Testing the harmonic approximation for a well between two plateaus

A particle on the line has H = −d²/dx² + V with V = (1/4) tanh⁴x − tanh³x + 60 tanh²x (ħ²/2m = 1). E₀ is its lowest energy. Let C be the estimate of E₀ from the harmonic approximation at the minimum of V. Prove or refute the claim E₀ ≥ C.

Bounds are rounded outwards (lower ones down, upper ones up), and in the proof C is rounded towards E₀. Gaps and percentages come from the rounded numbers as printed.

Put t = tanh x ∈ (−1, 1), so that t′ = 1 − t² and V = t⁴/4 − t³ + 60t², which tends to 245/4 on the left and 237/4 on the right.

V has its least value 0 at t = 0, where its second derivative in x is 120. So C = √60 = 2√15 > 7.745.

Take ψ = φ = sech⁷x, so that ψ′/φ = −7t. Averaging over the normalized φ², (n + 14)⟨tⁿ⁺¹⟩ = n⟨tⁿ⁻¹⟩, so ⟨t²⟩ = 1/15, ⟨t³⟩ = 0 and ⟨t⁴⟩ = 1/85. Then
  kinetic = ⟨49t²⟩ = 49/15
  potential = ⟨t⁴/4 − t³ + 60t²⟩ = 1/340 + 4 = 1361/340
and E₀ ≤ 49/15 + 1361/340 = 1483/204 < 7.270. That is less than C, so the claim is false.

A valid lower bound. For real W(x), integrating ‖ψ′ + Wψ‖² by parts gives H = A†A + U, with A = d/dx + W and U = V + W′ − W². As A†A ≥ 0, E₀ ≥ inf U, and a number lies under U if the difference can be written with no negative term. With W = bt² + at, U = (1/4 − b²)t⁴ − (2ab + 2b + 1)t³ + (−a² − a + 60)t² + 2bt + a, and inf U is largest near a = 7.24 and b = −0.0328. For W = 29t/4 − t²/20,
  W′ = t³/10 − 29t²/4 − t/10 + 29/4 and W² = t⁴/400 − 29t³/40 + 841t²/16
  U = 99t⁴/400 − 7t³/40 + 3t²/16 − t/10 + 29/4
  U − 217/30 = 99t⁴/400 − 7t³/40 + 3t²/16 − t/10 + 1/60 = (3/20)(t − 1/3)² + (49/240)t²(t − 3/7)² + 13t⁴/300 ≥ 0
so E₀ ≥ 217/30 > 7.233.

So 7.233 ≤ E₀ ≤ 7.270, a gap of 0.51% of the zero-point energy. Numerically (uncertified) E₀ ≈ 7.2647. On the same scale the lower bound misses it by 0.44%, and the upper by 0.073%. C ≈ 7.7460 lies above the numerical E₀ by 6.6% of that scale.